Choosing N-representability conditions beyond P, Q and G: 11 electrons in 8 orbitals of the radical [NH]O with its N–O bond stretched to 2.65 Å

The radical H₂NO (SMILES [NH]O), with its N–O bond stretched from 1.35 to 2.65 Å. Bond lengths in Å: N–H3 1.02. We keep 11 electrons in 8 localized ROHF/cc-pVDZ orbitals of the doublet, and freeze the other 6. Filled in the mean field: 1 = σ(N–H3), 2 = sp(O), 3 = sp(N), 4 = p(O), 5 = σ(N–O). Half filled: 6 = p(N). Empty: 7 = σ*(N–O), 8 = σ*(N–H3).

H = Σ h_pq E_pq + ½ Σ (pq|rs)(E_pq E_rs − δ_qr E_ps), where E_pq = a_p†a_q + b_p†b_q, and a and b annihilate up and down electrons. Our bounds are for this finite model, defined by these rounded integrals, with h_pq = h_qp, (pq|rs) = (qp|rs) = (rs|pq) and all others zero. Repulsion integrals under 10 were replaced by their mean field. All energies are in millihartree.
h11 = −4657, h22 = −5047, h33 = −4642, h44 = −4494, h55 = −4405, h66 = −4410, h77 = −4572, h88 = −3453, h12 = −4, h13 = −287, h15 = −44, h17 = −20, h18 = −621, h23 = −5, h25 = −126, h27 = 119, h35 = −103, h37 = −144, h38 = −11, h46 = 36, h57 = 61, h78 = 1
(11|11) = 798, (11|22) = 188, (11|33) = 501, (11|44) = 182, (11|55) = 334, (11|66) = 594, (11|77) = 440, (11|88) = 679, (22|22) = 882, (22|33) = 195, (22|44) = 735, (22|55) = 504, (22|66) = 195, (22|77) = 430, (22|88) = 180, (33|33) = 775, (33|44) = 195, (33|55) = 366, (33|66) = 657, (33|77) = 494, (33|88) = 478, (44|44) = 776, (44|55) = 483, (44|66) = 193, (44|77) = 412, (44|88) = 174, (55|55) = 466, (55|66) = 358, (55|77) = 460, (55|88) = 305, (66|66) = 711, (66|77) = 480, (66|88) = 528, (77|77) = 516, (77|88) = 397, (88|88) = 649
(13|13) = 17, (15|15) = 18, (16|16) = 53, (17|17) = 31, (18|18) = 166, (24|24) = 120, (25|25) = 65, (27|27) = 51, (35|35) = 37, (36|36) = 108, (37|37) = 69, (38|38) = 38, (45|45) = 22, (47|47) = 16, (56|56) = 13, (57|57) = 230, (67|67) = 23, (68|68) = 27, (78|78) = 17
(11|13) = 31, (11|18) = 61, (11|25) = 13, (11|27) = −16, (11|38) = 55, (11|57) = 183, (22|15) = 11, (22|18) = 11, (22|25) = −11, (22|35) = 11, (22|37) = 24, (22|46) = −13, (22|57) = −249, (33|18) = 142, (33|25) = 14, (33|27) = −18, (33|38) = −63, (33|57) = 207, (33|78) = −15, (44|18) = 12, (44|35) = 11, (44|37) = 23, (44|46) = −14, (44|57) = −234, (55|13) = 10, (55|15) = 10, (55|17) = 10, (55|18) = 57, (55|25) = 18, (55|27) = −16, (55|35) = 16, (55|37) = 24, (55|57) = −68, (66|13) = 31, (66|18) = 149, (66|25) = 14, (66|27) = −18, (66|57) = 200, (77|13) = 19, (77|18) = 102, (77|25) = 13, (77|27) = −16, (77|35) = 10, (77|37) = 18, (77|57) = 32, (88|13) = 12, (88|25) = 11, (88|27) = −14, (88|38) = 42, (88|57) = 157
(13|18) = 24, (13|38) = 18, (13|57) = 13, (15|17) = 23, (15|35) = 14, (15|37) = 20, (15|78) = 14, (16|36) = 44, (16|68) = 31, (17|35) = 19, (17|37) = 26, (17|58) = 13, (17|78) = 20, (18|38) = −17, (18|57) = 60, (25|27) = −57, (35|37) = 50, (35|78) = 11, (36|68) = 24, (37|78) = 15, (45|47) = −19, (56|67) = 17, (58|78) = 12

How cheaply can we bound the energy E of the lowest doublet to within 0.5? The variational 2-RDM (two-electron reduced density matrix) lower bound, or bootstrap, is a semidefinite program. Its unknowns are the one- and two-body moments (expectation values), and it minimizes ⟨H⟩ under conditions that the true state meets. The moments that it finds, the minimizer, need not be those of any state. They can be taken real, and averaged over spin rotations and the changes of orbitals' signs that leave H unchanged. For an open shell, averaging over rotations makes the program smaller but the bound weaker. We start with the sum rules ⟨N⟩ = 11, ⟨E_pq N⟩ = 11⟨E_pq⟩ and ⟨S²⟩ = ¾, and with ⟨O†O⟩ ≥ 0 for every O that removes two electrons (the P condition), adds two (Q) or moves one (G). At each step we try further conditions, going on to larger ones, up to a limit, if none gains much. We shortlist them by their results, and from that list keep the cheapest that meets the target, or else the cheapest that gains at least three quarters as much as the best.

For orbital 1, say, α1 = a1†a1, β1 = b1†b1, α1′ = 1 − α1, n1 = E11, m1 = 2 − n1, q1 = n1 − 1, S1 is its spin, and z1, s1 and d1 project on zero, single and double occupation. A configuration lists the number of electrons in each orbital. The upper bound comes from a trial state, here the lowest doublet eigenvector, at −29401.28. Its main configurations, with their weights rounded down, are 22222100 52.9%, 22220120 22.9%, 22221110 20.7%, 22121120 0.48%, 02222102 0.48%, 12221111 0.41%. Numbers are computed in floating point unless they are called proved. Proved bounds are rounded outwards. Unproved energies and gains can be off by 1 in their last digit, as we round them so that they add up. Working uses the printed numbers, an expectation value given without working uses the unrounded moments, and a 0 may be a small number rounded.

Step 1. P, Q and G give −29411.47, which leaves a gap of 10.19. We show a few of the moments, rounded, in units of 10⁻⁴. We mostly pick ones that differ a lot from the trial state's, or that a test below depends on.
moment | meaning | trial state | minimizer
d8 | σ*(N–H3) doubly occupied | 109 | 156
m5 | holes in σ(N–O) | 6920 | 6267
z5 | σ(N–O) empty | 2352 | 2736
S5·S6 | spin correlation of σ(N–O) and p(N) | −1525 | −821
S6·S7 | spin correlation of p(N) and σ*(N–O) | −390 | 235
S7·S8 | spin correlation of σ*(N–O) and σ*(N–H3) | −29 | −64
E75² | a pair from σ(N–O) to σ*(N–O) | −7102 | −8138
Against the trial state, the minimizer changes the terms of H that move no electrons by +32.5. Among the others, it saves most on moving a pair from σ(N–O) to σ*(N–O) (−23.8).

To find the numbered tests, we scan thousands of simple inequalities at the minimizer, and pick a few that it breaks, favouring short ones with a large estimated gain.

(1) The spin of p(N) can couple to σ(N–O) only while that holds one electron, and S5·S6 is −¾ in a singlet and ¼ in a triplet. So S5·S6 ≥ −¾ s5.
⟨¾ s5 + S5·S6⟩ = ¾(794) + (−821) = −225.5, which is impossible. The trial state gives 137. Mixing in 225.5/362.5 ≈ 62% of the trial state would repair it, so alone it can close at most that much of the gap.

(2) The spin of σ*(N–H3) can't pair fully with p(N) and σ*(N–O) at once. They have spin j ≤ 1, and its product with a spin ½ is at least −(j + 1)/2. So S8·(S6 + S7) ≥ −s8.
⟨s8 + S6·S8 + S7·S8⟩ = 45 + (−54) + (−64) = −73, which is impossible. The trial state gives 29.9. So alone it can close at most 73/102.9 ≈ 71% of the gap.

Erdahl's T1 condition is ⟨O†O + OO†⟩ ≥ 0 for any sum O of products of three annihilators. The three-body terms cancel. T2 is like T1, but for products of a creator followed by two annihilators. Braces limit O to some orbitals. Three sets in braces give the orbitals for each of O's three factors. Doublet or quartet limits O to that spin. We can ask that a few orbitals have a positive reduced density matrix, with only the electron numbers and spins that the other orbitals can complete. Its higher moments are new unknowns, shared with any other condition on those orbitals.
A condition's cost is its number of Lagrange multipliers: one for an equation or inequality, and r(r + 1)/2 for each spin block with r rows, which makes 6304 for P, Q and G. Its least eigenvalue is that of its matrix at the current minimizer, in the moments' units, with a row for each distinct product of operators. Its gain is the rise in the bound when we add it and solve again. A density matrix has a row for each allowed state. Higher moments are chosen to make the least eigenvalue as large as possible, even where kept conditions share them.
To search for good orbitals for a type of condition, we estimate the gains of many choices, solve with up to three of the most promising, and list the best. Other candidates may just take the orbitals of a numbered test. In all we solve with 11 conditions, and list 8.
condition | cost | least eigenvalue | gain
(2) alone | 1 | – | 0.26
(1) alone | 1 | – | 0.21
density matrix of {5,6} | 15 | −38 | 0.22
doublet T2 on {5,6,7}†{6,7}{5,6,7} | 300 | −577 | 0.93
T1 on {6,8}{1,6,7}{5,6,7} | 345 | −330 | 1.34
density matrices of {1,3,8}, {1,5,8}, {1,6,8} and {5,6,7} | 416 | −45 | 3.46
density matrix of {1,3,6,8} | 847 | −2.0 | 3.54
T1 on {1,3,6,7,8} | 875 | −73 | 2.32
We keep the density matrices of {1,3,8}, {1,5,8}, {1,6,8} and {5,6,7}, and the gap falls to 6.73.

Step 2.
moment | meaning | trial state | minimizer
d8 | σ*(N–H3) doubly occupied | 109 | 145
m4 | holes in p(O) | 2 | 64
m5 | holes in σ(N–O) | 6920 | 6704
E87 | an electron from σ*(N–O) to σ*(N–H3) | 240 | 415
E81E75 | electrons from σ(N–H3) to σ*(N–H3) and from σ(N–O) to σ*(N–O) | −273 | −575

(3) This tests the amplitude for moving an electron from σ*(N–O) to σ*(N–H3) with the T2 operators u = b8†a7a8, v = b7†a1a8 and w = b7†a7a8, writing (u,v) for ⟨u†v + vu†⟩.
(u,u) = ⟨α7α8β8′ + α7′α8′β8⟩ = ⟨β8 + α7α8 − α7β8 − α8β8⟩ = 179 + 79 − 115 − 145 = −2, which is already impossible
(v,v) = ⟨α1β7′α8 + α1′β7α8′⟩ = ⟨α8 + α1′β7 − α1′α8 − β7α8⟩ = 179 + 88 − 149 − 115 = 3
(w,w) = ⟨α7β7′α8 + α7′β7α8′⟩ = ⟨β7 − α7β7 + α7α8 − β7α8⟩ = 3458 − 2353 + 79 − 115 = 1069
(u,v) = ⟨−a7†b7†b8a1⟩ = 0
(u,w) = ⟨b8†b7 − b8†b7α7 − b8†b7α8⟩ = 207 − 48 − (−8) = 167
(v,w) = ⟨−a7†a1β7 + a7†a1α8⟩ = −136 + 4 = −132
For O = 5u − 3v − w, (O,O) = 25(−2) + 9(3) + 1069 − 30(0) − 10(167) + 6(−132) = −1416, which is impossible. The trial state gives 1610.

We solve with 12 conditions, and list 7.
condition | cost | least eigenvalue | gain
density matrix of {1,7,8} | 104 | −6.0 | 1.00
T1 on {1,8}{1,3,8}{3,5,7,8} | 328 | −44 | 1.41
(3) for every choice of orbitals | 336 | – | 0.21
quartet T2 on {1,3,5,8}†{1,5,7,8}{3,5,7,8} | 820 | −53 | 1.35
density matrix of {1,3,6,8} | 847 | −0.96 | 1.52
T1 on {1,3,5,7,8} | 875 | −79 | 2.01
doublet T2 on {1,5,7,8}†{1,8}{1,5,7} | 990 | −72 | 1.37
We keep the density matrix of {1,3,6,8}, and the gap falls to 5.21.

Step 3.
moment | meaning | trial state | minimizer
d8 | σ*(N–H3) doubly occupied | 109 | 137
m4 | holes in p(O) | 2 | 52
m5n7 | holes in σ(N–O) times electrons in σ*(N–O) | 11679 | 11445
E87 | an electron from σ*(N–O) to σ*(N–H3) | 240 | 462
E81E75 | electrons from σ(N–H3) to σ*(N–H3) and from σ(N–O) to σ*(N–O) | −273 | −511

(4) This tests the amplitude for moving an electron from σ*(N–O) to σ*(N–H3) with the T2 operators u = b8†a7a8 and v = b7†a7a8.
(u,u) = ⟨α7α8β8′ + α7′α8′β8⟩ = ⟨β8 + α7α8 − α7β8 − α8β8⟩ = 178 + 78 − 113 − 137 = 6
(v,v) = ⟨α7β7′α8 + α7′β7α8′⟩ = ⟨β7 − α7β7 + α7α8 − β7α8⟩ = 3479 − 2359 + 78 − 113 = 1085
(u,v) = ⟨b8†b7 − b8†b7α7 − b8†b7α8⟩ = 231 − 27 − (−8) = 212
For O = 6u − v, (O,O) = 36(6) + 1085 − 12(212) = −1243, which is impossible. The trial state gives 1616. So alone it can close at most 1243/2859 ≈ 43% of the gap.

We solve with 11 conditions, and list 8.
condition | cost | least eigenvalue | gain
(4) alone | 1 | – | 0.13
T2 on {7,8}†{7}{8} | 13 | −35 | 0.13
T1 on {1,5,7,8} | 220 | −61 | 0.82
density matrices of {1,5,7}, {1,7,8}, {3,7,8} and {5,7,8} | 416 | −6.8 | 1.15
T1 on {1,8}{1,3,7,8}{3,5,7,8} | 510 | −55 | 1.61
quartet T2 on {1,5,7,8}†{1,6,7,8}{5,6,7,8} | 820 | −75 | 0.80
density matrix of {1,5,7,8} | 847 | −2.4 | 2.29
T1 on {1,3,5,7,8} | 875 | −77 | 1.82
We keep the density matrix of {1,5,7,8}, and the gap falls to 2.92.

Step 4.
moment | meaning | trial state | minimizer
q6 | excess electrons in p(N) | 2 | 32
s6 | p(N) singly occupied | 9998 | 9967
q6n7 | excess electrons in p(N) times electrons in σ*(N–O) | 0 | 43
E83 | an electron from sp(N) to σ*(N–H3) | 213 | 183
E87q6 | an electron from σ*(N–O) to σ*(N–H3), times excess electrons in p(N) | 0 | −42
Against the trial state, the minimizer changes the terms of H that move no electrons by +3.11. Among the others, it saves most on moving an electron from sp(N) to σ*(N–H3) (−1.79), then a pair from sp(N) to σ*(N–O) (−1.16), then two electrons from σ(N–H3) and σ(N–O) to σ*(N–O) and σ*(N–H3) (−0.96).

(5) This tests the amplitude for moving an electron from σ*(N–O) to σ*(N–H3) with the T2 operators u = b7†a6b6, v = b8†a6b6 and w = b5†a6b6.
(u,u) = ⟨α6β6β7′ + α6′β6′β7⟩ = ⟨β7 + α6β6 − α6β7 − β6β7⟩ = 11
(v,v) = ⟨α6β6β8′ + α6′β6′β8⟩ = ⟨β8 + α6β6 − α6β8 − β6β8⟩ = 22
(w,w) = ⟨β5′α6β6 + β5α6′β6′⟩ = ⟨1 − β5′ − α6 − β6 + β5′α6 + β5′β6 + α6β6⟩ = 21
(u,v) = ⟨b8†b7 − b8†b7α6 − b8†b7β6⟩ = 21
(u,w) = ⟨b7†b5 − b7†b5α6 − b7†b5β6⟩ = 7
(v,w) = ⟨b8†b5 − b8†b5α6 − b8†b5β6⟩ = −6
For O = 4u − 3v − 2w, (O,O) = 16(11) + 9(22) + 4(21) − 24(21) − 16(7) + 12(−6) = −230, which is impossible. The trial state gives 35.

We solve with 10 conditions, and list 7.
condition | cost | least eigenvalue | gain
(5) with any coefficients | 6 | −8.0 | 0.02
doublet T2 on {6}†{1,5,7}{2,3,5,7,8} | 351 | −27 | 0.05
density matrices of {2,5,7}, {3,5,7}, {4,6,7} and {6,7,8} | 416 | −1.2 | 0.09
density matrix of {1,3,7,8} | 847 | −0.43 | 1.23
density matrix of {5,6,7,8} | 847 | −0.50 | 0.36
T1 on {1,3,5,7,8} | 875 | −16 | 0.46
quartet T2 on {1,3,5}†{1,5,6,7,8}{3,5,6,7,8} | 1035 | −9.0 | 0.06
We keep the density matrix of {1,3,7,8}, and the gap falls to 1.69.

Step 5.
moment | meaning | trial state | minimizer
m4 | holes in p(O) | 2 | 29
s6 | p(N) singly occupied | 9998 | 9972
q6n7 | excess electrons in p(N) times electrons in σ*(N–O) | 0 | 39
E73² | a pair from sp(N) to σ*(N–O) | −291 | −454
E87q6 | an electron from σ*(N–O) to σ*(N–H3), times excess electrons in p(N) | 0 | −30

(6) This tests the amplitude for moving an electron from σ*(N–O) to σ*(N–H3) with the T2 operators u = b7†a6b6, v = b8†a6b6, w = b5†a6b6 and x = b8†b5a8.
(u,u) = ⟨α6β6β7′ + α6′β6′β7⟩ = ⟨β7 + α6β6 − α6β7 − β6β7⟩ = 6
(v,v) = ⟨α6β6β8′ + α6′β6′β8⟩ = ⟨β8 + α6β6 − α6β8 − β6β8⟩ = 18
(w,w) = ⟨β5′α6β6 + β5α6′β6′⟩ = ⟨1 − β5′ − α6 − β6 + β5′α6 + β5′β6 + α6β6⟩ = 14
(x,x) = ⟨β5α8β8′ + β5′α8′β8⟩ = ⟨α8 − β5′α8 + β5′β8 − α8β8⟩ = 53
(u,v) = ⟨b8†b7 − b8†b7α6 − b8†b7β6⟩ = 15
(u,w) = ⟨b7†b5 − b7†b5α6 − b7†b5β6⟩ = 5
(u,x) = 0
(v,w) = ⟨b8†b5 − b8†b5α6 − b8†b5β6⟩ = −4
(v,x) = ⟨−a8†b5†b6a6⟩ = −13
(w,x) = 0
For O = 7u − 5v − 3w − x, (O,O) = 49(6) + 25(18) + 9(14) + 53 − 70(15) − 42(5) − 14(0) + 30(−4) + 10(−13) + 6(0) = −587, which is impossible. The trial state gives 155. So alone it can close at most 587/742 ≈ 79% of the gap.

T2′ extends T2 by letting each of its two squares add its own single annihilators, on any of the same orbitals, to O.
We solve with 28 conditions, and list 12. From a long list like this one we also drop some at random, but never the best of all.
condition | cost | least eigenvalue | gain
(6) alone | 1 | – | 0.01
doublet T2 on {3,5,7,8}†{6}{4,6} | 78 | −15 | 0.04
density matrix of {3,5,7,8} | 847 | −0.35 | 0.35
T1 on {1,3,5,7,8} | 875 | −5.9 | 0.05
T1 on {1,2,3,5,7,8} | 2695 | −10 | 0.08
T2 on {3,5,6}†{3,5,6,7}{3,5,7,8} | 2880 | −11 | 0.04
T2′ on {3,5,6,7} | 2928 | −42 | 0.05
T2′ on {1,3,6,8}†{3,5,6,7,8}{3,5,6,7,8} | 7148 | −13 | 0.13
doublet T2 on {1,3,5,7,8}†{1,3,5,6,7}{1,3,5,6,7,8} | 15400 | −15 | 0.34
all of T1 | 15792 | −19 | 0.11
T2 on {1,3,5,6,8}†{1,3,5,6,7}{1,3,5,6,7,8} | 18250 | −17 | 0.34
T2′ on {1,3,5,6,7,8}†{1,3,5,7}{1,3,4,5,6,7,8} | 38271 | −71 | 1.01
The last addition has cut the gain of T1 on {1,3,5,7,8} from 0.46 to 0.05. We keep T2′ on {1,3,5,6,7,8}†{1,3,5,7}{1,3,4,5,6,7,8}, and the gap falls to 0.68.

Step 6.
moment | meaning | trial state | minimizer
m4 | holes in p(O) | 2 | 18
s6 | p(N) singly occupied | 9998 | 9988
m5n7 | holes in σ(N–O) times electrons in σ*(N–O) | 11679 | 11603
E75 | an electron from σ(N–O) to σ*(N–O) | 537 | 534
E81E75 | electrons from σ(N–H3) to σ*(N–H3) and from σ(N–O) to σ*(N–O) | −273 | −322

We solve with 5 conditions, and list 4.
condition | cost | least eigenvalue | gain
density matrix of {3,5,7,8} | 847 | −0.02 | 0.03
doublet T2 on {1,3,5,7,8}†{6,8}{1,3,4,5,6,7} | 6670 | −4.5 | 0.09
quartet T2 on {1,2,3,4,5}†{1,3,4,5,6,7,8}{2,3,4,5,6,7,8} | 9870 | −0.53 | 0.01
all of T1 | 15792 | −12 | 0.01
We keep doublet T2 on {1,3,5,7,8}†{6,8}{1,3,4,5,6,7}, and the gap falls to 0.59.

In one more step we solve with 5 conditions, but the one that we would keep narrows the gap by only 6%. We stop without it.

These six additions cost 47898, and fall short of the target. Leaving out each addition in turn would lose 0.01, 0.05, 0.12, 0.12, 0.94 and 0.09. For comparison, P, Q and G would leave 4.59 with all of T1 at a cost of 15792, or 0.19 with all of T2′ at a cost of 164856.

For the member of the multiplet with Sz = S, which S₊ annihilates, instead of the average over rotations, P, Q and G alone would cost 18200 and leave an energy gap of 5.46.

For the conditions that we kept, the Lagrange multipliers write H as a constant plus terms with nonnegative expectation values (a sum-of-squares certificate, too long to print). Rounding them and the trial state, checking in exact arithmetic and rounding the result outwards proves −29401.87 ≤ E ≤ −29401.27.
Evaluating the certificate in the trial state shows where the remaining gap is, rounded so as to add up: 0.04 in Q, 0.17 in G, 0.03 in the density matrix of {1,3,6,8}, 0.04 in the density matrix of {1,5,7,8}, 0.02 in the density matrix of {1,3,7,8}, 0.27 in T2′ on {1,3,5,6,7,8}†{1,3,5,7}{1,3,4,5,6,7,8} and 0.02 in doublet T2 on {1,3,5,7,8}†{6,8}{1,3,4,5,6,7}. The other conditions have under 0.01 each.